The saturation field of the Hubbard model on the staggered dimer ladder

Spin-½ electrons move on an infinite one-dimensional lattice with sites A, B, C and D in each cell. Each cell's bonds, with the far end's cell offset in brackets, are of three types:
  α (strong legs): A–B, D–C(1), with t = 1
  β (weak legs): C–D, B–A(1), with t = 0.5
  γ (rungs): A–C, B–D, with t = 0.25
Each site has three bonds.

  H = −Σ_bonds t T_ij + Σ_sites (U/2) q_i²,

with T_ij = Σ_σ (c†_iσ c_jσ + h.c.) and q_i = n_i − 1. Here U = 8. There is n = 1 electron per site. A field adds −ω times the total Sᶻ. What is the least ω = ω_c at which the state with all spins up is a ground state?

Bounds are rounded outwards (lower ones down, upper ones up), and Lanczos's values of Δ up. Percentages come from the printed bounds.

A lower bound on ω_c. The polarized state cannot hop, and is an eigenstate of H with energy 0 per site. If one flipped spin changes H by Δ, a dilute gas of them wins for ω < −Δ. Apply S⁻_A − S⁻_B − S⁻_C + S⁻_D, summed over the cells R with phase exp(ikR) at k = 0. Lanczos's recursion from this state has the diagonal elements 0, 8, 8, 8, 8 and squared couplings 5.25, 50/21, 10561/2100, ≈2.0331. Numbers marked ≈ are rounded from exact fractions, which the later steps use. Two vectors give Δ = 4 − √(16 + 5.25) ≤ −0.6097, and further ones −0.6285, −0.6299 and −0.6299.
A larger basis has every configuration, up to translation, that H reaches in a few steps from a flip within one site. With 160 of them, the lowest Δ is about −0.630 at k = 0, −0.623 at π/6, −0.604 at π/3, −0.575 at π/2, −0.541 at 2π/3, −0.510 at 5π/6 and −0.493 at π. At k = 0 the proved bounds are:
steps | configurations | ω_c is at least
1 | 16 | 0.6097
2 | 32 | 0.6289
3 | 48 | 0.6299
Going on to 192 configurations adds nothing at this precision.
The flip can also fall apart. A hole at k = 0 changes H by at most 2.2500, and a distant down electron at k = 0 by at most 2.2500, which together prove nothing.

An upper bound. Spread the terms of one cell of H − ωSᶻ over equivalent places in a cluster operator h, or in several (I, II, …). The whole is then a positive sum of symmetric copies of these, so if all spins up is lowest in each, it is an exact ground state. The table has the least ω for which this was proved, with each type of term's total shared equally and with the shares optimized. In equal sharing, each of several clusters counts once for every symmetric copy that it has per cell. All sites are equivalent. Sites are named by position, so B1 is site B of cell 1.
row | sites | bonds | equal weights | optimized | excess over 0.6299 | seconds
(a) | A0 B0; B0 A1; A0 C0 | 1α; 1β; 1γ | 3.212 | 1.316 | 109% | <0.1
(b) | A0 B0 A1; A0 B0 C0 | 1α 1β; 1α 1γ | 1.497 | 0.862 | 37% | 0.2
(c) | A0 B0 C0 D0 | 1α 1β 2γ | 1.675 | 1.038 | 65% | <0.1
(d) | A0 B0 D0 A1 | 1α 1β 1γ | 1.838 | 0.728 | 16% | <0.1
(e) | A0 B0 C0 D0 C1 | 2α 1β 2γ | 1.099 | 0.718 | 14% | 0.2
(f) | A0 B0 D0 A1 B1 C1 | 3α 1β 2γ | 1.329 | 0.666 | 5.7% | 0.5
(g) | A0 B0 C0 D0 A1 C1 | 2α 2β 3γ | 1.115 | 0.693 | 10% | 0.5
(h) | A0 B0 C0 D0 A1 B1 C1 | 3α 2β 3γ | 0.891 | 0.655 | 4.0% | 3

Row (a), with sites numbered from 1 as listed, has bonds α 12 in I, β 12 in II and γ 12 in III. At ω = 1.32, take
  h on I = −2 T_12 + 9.143(q_1² + q_2²)/2 − 3.012(Sᶻ_1 + Sᶻ_2)/2.
  h on II = −T_12 + 4.571(q_1² + q_2²)/2 − 1.51(Sᶻ_1 + Sᶻ_2)/2.
  h on III = −0.5 T_12 + 2.286(q_1² + q_2²)/2 − 0.758(Sᶻ_1 + Sᶻ_2)/2.
All spins up has −1.506, −0.755 and −0.379. With Sᶻ lower by ½, 1, 3/2, … the lowest levels exceed that by about 3.32, 0.003, 4.83, 3.01 on I; 1.66, 0.003, 2.42, 1.51 on II; 0.83, 0.003, 1.21, 0.76 on III. So ω_c ≤ 1.32. The table's 1.316 has a separate certificate, not shown, with less rounded coefficients.

Row (b) has bonds α 12, β 23 in I and α 12, γ 13 in II. At ω = 0.87, take
  h on I = −1.333 T_12 − T_23 + 1.91 q_1² + 8.883 q_2² − 0.127 q_3² − 0.669 Sᶻ_1 − 1.154 Sᶻ_2 − 0.491 Sᶻ_3.
  h on II = −0.667 T_12 − 0.5 T_13 + 4.442 q_1² + 0.955 q_2² − 0.063 q_3² − 0.58 Sᶻ_1 − 0.337 Sᶻ_2 − 0.249 Sᶻ_3.
All spins up has −1.157 and −0.583. The levels exceed that by about 0.003, 0.006, 0.18, 0.45, 1.82, 2.31 on I; 0.004, 0.006, 0.10, 0.23, 0.92, 1.17 on II. So ω_c ≤ 0.87. The table's 0.862 has a separate certificate.

Row (d) has bonds α 12, β 24, γ 23. At ω = 0.73, take
  h = −2 T_12 − T_24 − 0.5 T_23 + 2.36 q_1² + 13.015 q_2² − 0.03 q_3² + 0.655 q_4² − 1.018 Sᶻ_1 − 1.458 Sᶻ_2 − 0.108 Sᶻ_3 − 0.336 Sᶻ_4.
All spins up has −1.46. The levels exceed that by about 0.002, 0.002, 0.04, 0.12, 0.41, 0.49, 2.81, 2.92. So ω_c ≤ 0.73. The table's 0.728 has a separate certificate.

Row (f) has bonds α 12 36 45, β 24, γ 23 46. At ω = 0.67, take
  h = −1.915(T_12 + T_45)/2 − 0.085 T_36 − T_24 − 0.5(T_23 + T_46)/2 + 0.901(q_1² + q_5²)/2 + 14.425(q_2² + q_4²)/2 + 0.674(q_3² + q_6²)/2 − 0.933(Sᶻ_1 + Sᶻ_5)/2 − 1.574(Sᶻ_2 + Sᶻ_4)/2 − 0.173(Sᶻ_3 + Sᶻ_6)/2.
All spins up has −1.34. The levels exceed that by about 0.28, 0.003, 0.30, 0.05, 0.38, 0.17, 0.51, 0.32, 1.37, 1.30, 2.73, 2.68. So ω_c ≤ 0.67. The table's 0.666 has a separate certificate.

Row (h) is best, and equal weights reach only 0.891. Result: 0.6299 ≤ ω_c ≤ 0.655. So no larger complex can lie more than 0.0251 per flip below the best of the trial states. The upper bound comes from row (h), by a separate certificate that is not shown.